Cutting a C₁₂H₁₀ hydrocarbon with one square and one pentagon into fragments: lower bounds in the extended Hubbard model

The molecule is C₁₂H₁₀, with the SMILES C=CC1=C2C(=C)C(C=C)=C2C=C1. Its 12 carbons, numbered in that order, have one π orbital each, and the 13 bonds are 1–2–3–4–5–6, 7–8–9, 10–11–12, 3–12, 4–10, 5–7 and 7–10. The Hamiltonian is H = −t Σ hᵢⱼ + U Σ nᵢ↑nᵢ↓ + V Σ (nᵢ − 1)(nⱼ − 1), where hᵢⱼ = Σσ (c†ᵢσ cⱼσ + h.c.) hops along a bond. Here t = 1, U = 4 and V = 1.5 on the bonds, so energies are in units of t.

We bound E₀, the lowest energy of this finite lattice model with 12 π electrons, using interacting pieces of at most six atoms.

Bounds are rounded outwards (lower ones down, upper ones up). Gaps and percentages come from the printed numbers.

From above, the best determinant found, which breaks spin symmetry with |n↑ − n↓| up to 0.72, gives −7.606 and a Lanczos vector of spin 0 over 853,776 determinants gives E₀ ≤ −8.991, with a hopping energy of −13.4. For a lower bound, put xᵢ = nᵢ − 1 and qᵢ = xᵢ²/2. Since Σxᵢ = 0, the on-site terms equal 4Σqᵢ, and any multiple μΣxᵢ can be subtracted. If H is cut into pieces, E₀ is at least the sum of their lowest eigenvalues, each taken over all electron numbers N and spins S (Anderson's bound).

Start with the stars (an atom and its neighbours). A piece that lies inside a larger one is dropped. Each term is shared equally among those of the nine pieces that contain it. Here μ = 0. Like pieces share a row.

piece | how many | N, S | energy ≥
−h₁₂ − (1/2)h₂₃ + 4q₁ + 2q₂ + q₃ + (3/2)x₁x₂ + (3/4)x₂x₃ | 2 | 3, 1/2 | −1.554
−(1/2)(h₂₃ + h₃₄ + h₃,₁₂) + 2q₂ + q₃ + q₄ + (4/3)q₁₂ + (3/4)(x₂x₃ + x₃x₄ + x₃x₁₂) | 2 | 4, 1 | −1.374
−(1/2)(h₃₄ + h₄₅ + h₄,₁₀) + q₃ + q₄ + q₁₀ + (4/3)q₅ + (3/4)(x₃x₄ + x₄x₅ + x₄x₁₀) | 2 | 4, 1 | −1.460
−(1/2)(h₃,₁₂ + h₁₁,₁₂) + q₃ + (4/3)(q₁₁ + q₁₂) + (3/4)(x₃x₁₂ + x₁₁x₁₂) | 2 | 3, 1/2 | −1.096
−(1/2)(h₄₅ + h₅₇) − h₅₆ + q₄ + q₇ + (4/3)q₅ + 4q₆ + (3/4)(x₄x₅ + x₅x₇) + (3/2)x₅x₆ | 1 | 4, 1 | −1.870

So E₀ ≥ −2×1.554 − 2×1.374 − 2×1.460 − 2×1.096 − 1.870 = −12.838. The pieces' ground states disagree: ⟨h₁₀,₁₁⟩ is 1.03 in {4, 7, 10, 11} but 1.45 in {10, 11, 12} (the trial state has 0.73), and ⟨q₄⟩ is 0.058 in {4, 5, 6, 7} but 0.239 in {3, 4, 5, 10} (the trial state has 0.168). Moving a little of a term to the piece where it contributes the higher energy raises the sum.

The next table tunes the shares, then adds a free-electron piece that spans the whole graph (its minimum is −Σ|one-electron levels|), and then lets overlapping pieces trade terms Sᵢ·Sⱼ, xᵢxⱼ and longer hops that cancel in the sum. Each entry has its own tuned μ. A linking piece is a bond that those rings miss, with its neighbours if that makes at most six.

pieces | how many | atoms in each | equal | tuned | free piece | trades | gap/hopping energy | seconds
bonds | 13 | 2 | −24.14 | −23.85 | −14.22 | −14.22 | 39% | 1.1
stars | 9 | 3–4 | −12.84 | −10.97 | −10.85 | −10.75 | 13% | 2.3
connected triples | 19 | 3 | −15.23 | −13.28 | −11.80 | −11.62 | 20% | 2.5
squares and pentagons with linking pieces | 5 | 4–5 | −11.58 | −10.53 | −10.44 | −10.26 | 9.5% | 2.0
connected sets of four | 31 | 4 | −15.24 | −10.92 | −10.82 | −10.42 | 11% | 21
bonds with all their neighbours | 10 | 4–6 | −13.24 | −10.46 | −10.40 | −9.78 | 5.9% | 43

For the bonds with all their neighbours, the three steps remove 65%, 1% and 15% of the equal shares' gap.

Here is a whole certificate on the squares and pentagons with linking pieces, with the shares from the column “free piece” rounded. Here μ = 0. A piece's slack is its mean in the trial state less its bound.

piece | copies | N, S | energy ≥ | slack
−h₁₂ − 0.95h₂₃ − 0.35(h₃₄ + h₃,₁₂) + 4(q₁ + q₂) + 3.65q₃ + 0.8q₄ + 0.25q₁₂ − 0.05x₃ + 1.5(x₁x₂ + x₂x₃) + 1.2x₃x₄ + 0.8x₃x₁₂ | 1 | 4, 0 | −2.058 | 0.209
−0.45(h₃₄ + h₄,₁₀) − 0.55h₃,₁₂ − 0.7h₁₀,₁₁ − 0.9h₁₁,₁₂ + 0.35q₃ + 2q₄ + 2.2q₁₀ + 4q₁₁ + 3.75q₁₂ + 0.05x₃ − 0.05x₁₀ + 0.3x₃x₄ + 0.7x₃x₁₂ + x₄x₁₀ + 1.5(x₁₀x₁₁ + x₁₁x₁₂) | 1 | 5, 1/2 | −2.197 | 0.344
−0.55h₄₅ − 0.9h₅₆ − 0.35h₅₇ + 0.6q₄ + 4(q₅ + q₆) + 0.25q₇ + 1.4x₄x₅ + 1.5x₅x₆ + 0.9x₅x₇ | 1 | 4, 1 | −1.329 | 0.210
−0.15(h₄₅ + h₅₇) − 0.2(h₄,₁₀ + h₇,₁₀) + 0.6q₄ − 0.15q₅ + 0.1q₇ + 1.05q₁₀ + 0.1x₄x₅ + 0.5x₄x₁₀ − 0.05x₅x₇ + 0.3x₇x₁₀ | 1 | 4, 0 | −0.605 | 0.218
−0.25h₅₇ − 0.9h₇₈ − 0.3h₇,₁₀ − 0.95h₈₉ + 0.15q₅ + 3.65q₇ + 4(q₈ + q₉) + 0.75q₁₀ + 0.05(x₇ + x₁₀) + 0.65x₅x₇ + 1.5(x₇x₈ + x₈x₉) + 1.2x₇x₁₀ | 1 | 4, 0 | −1.790 | 0.218
−0.05(h₂₃ + h₈₉) − 0.2h₃₄ − 0.1(h₃,₁₂ + h₅₆ + h₇₈ + h₁₁,₁₂) − 0.3(h₄₅ + h₁₀,₁₁) − 0.35h₄,₁₀ − 0.25h₅₇ − 0.5h₇,₁₀ − 0.05x₇ | 1 | free | −2.560 | 0.348

So E₀ ≥ −2.058 − 2.197 − 1.329 − 0.605 − 1.790 − 2.560 = −10.539. The slacks add up to 1.547, which is this certificate's gap up to rounding, and 22% of that lies in the free piece. The best entry in the table of all the cuts gives −9.78 ≤ E₀ ≤ −8.991.